Quantum Max Cut on a graph with 7 vertices and 11 edges

On 7 qubits, hᵢⱼ = (1 − SWAPᵢⱼ)/2 projects on a singlet. Bound the top eigenvalue λ of Σ hᵢⱼ over the 11 edges 1–2, 1–5, 2–3, 2–4, 3–4, 4–5, 4–6, 4–7, 5–6, 5–7, 6–7.

Bounds are rounded outwards (lower ones down, upper ones up). Percentages come from the printed bounds, and the share of λ that the matching achieves is rounded down.

Any state's score bounds λ from below. A maximum cut, {1,3,6,7} | {2,4,5}, misses 2–4, 4–5, 6–7, and scores 8/2 as a product state. Singlets on the matching 2–3, 4–7, 5–6 leave 1/4 on the other edges, and score 3 + 8/4 = 5.

From above, a star of d edges has Σh ≤ (d+1)/2, so the positive parts of 2⟨h⟩ − 1 form a fractional matching. Its dual, yᵢ + yⱼ ≥ 1 with y = 1/2 on every vertex, gives λ ≤ (11 + 3.5)/2 = 7.25.

Squares of Hermitian operators are nonnegative, and expand by h² = h and {hᵢⱼ, hᵢₖ} = (hᵢⱼ + hᵢₖ − hⱼₖ)/2.
  (4 − 3h₁₂ − 2h₁₅)² = 16 − 12h₁₂ − 9h₁₅ − 3h₂₅, weight 22
  (8 − h₁₅ − 5(h₄₅ + h₅₆ + h₅₇))² = 64 − 7.5h₁₅ − 27.5(h₄₅ + h₅₆ + h₅₇) − 2.5(h₁₄ + h₁₆ + h₁₇) − 12.5(h₄₆ + h₄₇ + h₆₇), weight 10
  (3 − 2(h₂₃ + h₂₄ + h₃₄))² = 9 − 6(h₂₃ + h₂₄ + h₃₄), weight 46
  (3 − 2(h₄₆ + h₄₇ + h₆₇))² = 9 − 6(h₄₆ + h₄₇ + h₆₇), weight 25
The weighted sum is ≥ 0, with constant 22×16 + 10×64 + 46×9 + 25×9 = 1631. Dropping non-edges, each coefficient of −h should reach 275:
  1–2: 22×12 = 264, short by 11
  1–5: 22×9 + 10×7.5 = 273, short by 2
  2–3: 46×6 = 276
  2–4: 46×6 = 276
  3–4: 46×6 = 276
  4–5: 10×27.5 = 275
  4–6, 4–7: 10×12.5 + 25×6 = 275
  5–6, 5–7: 10×27.5 = 275
  6–7: 10×12.5 + 25×6 = 275
Since h ≤ 1, λ ≤ (1631 + 13)/275 < 5.9782.

Diagonalization certifies 5.58870 ≤ λ ≤ 5.58871. Measured from the lower end, the stars are 30% off and these squares 7.0%. At level k of a hierarchy, a semidefinite program finds the best sum of squares of degree-k polynomials in Paulis or swaps:
  Pauli level 1 (16 moments): λ ≤ 6.8751, 23% off
  swap level 1 (81 moments): λ ≤ 5.6941, 1.9% off
  Pauli level 2 (81 moments): λ ≤ 5.6061, 0.31% off
  swap level 2 (141 moments, 0.7 s): λ ≤ 5.58871, <0.001% off

Uncertified ⟨h⟩ at swap level 1 (in brackets, the top eigenstate), for one edge of each symmetry class: 0.77 (0.79) on 1–2, 0.64 (0.64) on 1–5, 0.53 (0.36) on 2–3, 0.43 (0.64) on 2–4, 0.50 (0.36) on 3–4, 0.48 (0.79) on 4–5, 0.43 (0.25) on 4–6, 0.43 (0.25) on 5–6, 0.60 (1.00) on 6–7. The relaxation puts 7.543 on the 21 pairs within {1…7}, where a total spin ≥ 1/2 allows (7 − 1)(7 + 3)/8 = 7.5. That constraint alone gives 5.6893, closing 5% of the gap.

Total spin 7/2 scores 0. For each lower total spin S, the top eigenvalue, and its bound from swap level 1 with ⟨hS²⟩ = S(S+1)⟨h⟩ imposed:
  S = 5/2, irrep [6,1], dimension 7 − 1 = 6: 3.087; bound 3.088
  S = 3/2, irrep [5,2], dimension 21 − 7 = 14: 4.810; bound 4.859
  S = 1/2, irrep [4,3], dimension 35 − 21 = 14: x/2 ≈ 5.589, where x³ − 26x² + 219x − 596 = 0; bound 5.669
Only S = 1/2 has a bound reaching λ.

By the printed squares alone, the matching achieves 5/5.9782 ≥ 83.6% of λ.